Two spinless fermions on a ring with two barriers

Two spinless fermions (ħ = m = 1) move in the continuum on a ring of circumference 6, with −3 ≤ x ≤ 3, in the potential v(x) = 0.2χ[−1.25, −0.75] + 2χ[0.5, 1.5], where χ is 1 on its interval and 0 elsewhere. They have the Gaussian repulsion w(r) = exp(−r²) along the chord r = (6/π)|sin(πΔx/6)|. E is the lowest level without flux. What does a flux Φ of half a quantum do?

Bounds, including those on w and one-particle levels, are rounded outwards (lower ones down, upper ones up). Tabulated gaps come from the printed numbers.

The lowest one-particle levels are:
Φ | orbital | free wavenumber | energy to first order in v | certified at least
0 | 1 | 0 | 0 + 0.350 | 0.145
0 | 2, 3 | ±(1/3)π | 0.548 + 0.350 ± 0.268 | 0.620, 1.066
0 | 4, 5 | ±(2/3)π | 2.193 + 0.350 ± 0.131 | 2.377, 2.810
½ | 1, 2 | ±(1/6)π | 0.137 + 0.350 ± 0.310 | 0.171, 0.507
½ | 3, 4 | ±(1/2)π | 1.234 + 0.350 ± 0.227 | 1.332, 1.862
Dropping w gives E ≥ 0.145 + 0.620 = 0.765, and w ≥ w(6/π) ≥ 0.026 raises that to 0.791.

A preliminary trial state gives E ≤ 0.88. Bazley's inequality w ≥ P[P(w + c)⁻¹P]⁻¹P − c holds for any projection P and shift c > 0. If P keeps the orbital products with energy under the cutoff 0.88 + c, all others stay at or above 0.88, and a finite matrix gives the bound. For the orbitals (1,2) alone, ⟨w⟩ ≈ 0.332 − 0.214 ≈ 0.118 would become 1/2.593 − 0.3 ≈ 0.086 at c = 0.3. The cutoff 1.18 keeps one state and gives 0.851. The final trial state's main configurations in the first eight orbitals have these uncertified weights.
orbitals | energy | in that matrix's lowest state | in the final trial state
(1,2) | 0.145 + 0.620 = 0.765 | 1.0000 | 0.9935
(2,3) | 0.620 + 1.066 = 1.686 | left out | 0.0047
(3,4) | 1.066 + 2.377 = 3.443 | left out | 0.0008
(2,5) | 0.620 + 2.810 = 3.430 | left out | 0.0005
(1,4) | 0.145 + 2.377 = 2.522 | left out | 0.0003
all others | – | under 0.0005 | 0.0002

Rayleigh–Ritz gives upper bounds, and gaps are relative to w's effect, 0.108.
c | cutoff | states | lower | upper | gap | time
0.3 | 1.18 | 1 | 0.851 | 0.884 | 31% | 30 ms
1.5 | 2.38 | 3 | 0.8698 | 0.8785 | 8.1% | 30 ms
3 | 3.88 | 9 | 0.8728 | 0.8740 | 1.1% | 30 ms
10 | 10.88 | 27 | 0.873340 | 0.873375 | 0.032% | 30 ms
30 | 30.88 | 83 | 0.873343 | 0.873366 | 0.021% | 40 ms
At the fixed cutoff 10.88, c = 0.5 gives 0.873200, c = 5 gives 0.873329, c = 10 gives 0.873340 and c = 11 gives only the omitted states' 10.88 − 11 = −0.12. Altogether 0.873343 ≤ E ≤ 0.873366. Even without w, the enclosures of the orbital energies would leave a gap of 2.0×10⁻⁵.

The same method encloses the other state.
state | bound without w | main orbitals and weight | lower | upper | minus E
lowest level at Φ = ½ | 0.678 | (1,2), 99% | 0.787343 | 0.787374 | [−0.086023, −0.085969]
The flux lowers the ground state by between 0.085969 and 0.086023.

Other repulsions give:
w | ground state at Φ = 0 | at Φ = ½ | shift
0.1 exp(−r²) | [0.77757, 0.77760] | [0.69042, 0.69045] | [−0.08718, −0.08712]
0.25 exp(−r²) | [0.79463, 0.79466] | [0.70761, 0.70764] | [−0.08705, −0.08699]
0.5 exp(−r²) | [0.82203, 0.82206] | [0.73528, 0.73532] | [−0.08678, −0.08671]
1.5 exp(−r²) | [0.92073, 0.92077] | [0.83564, 0.83568] | [−0.08513, −0.08505]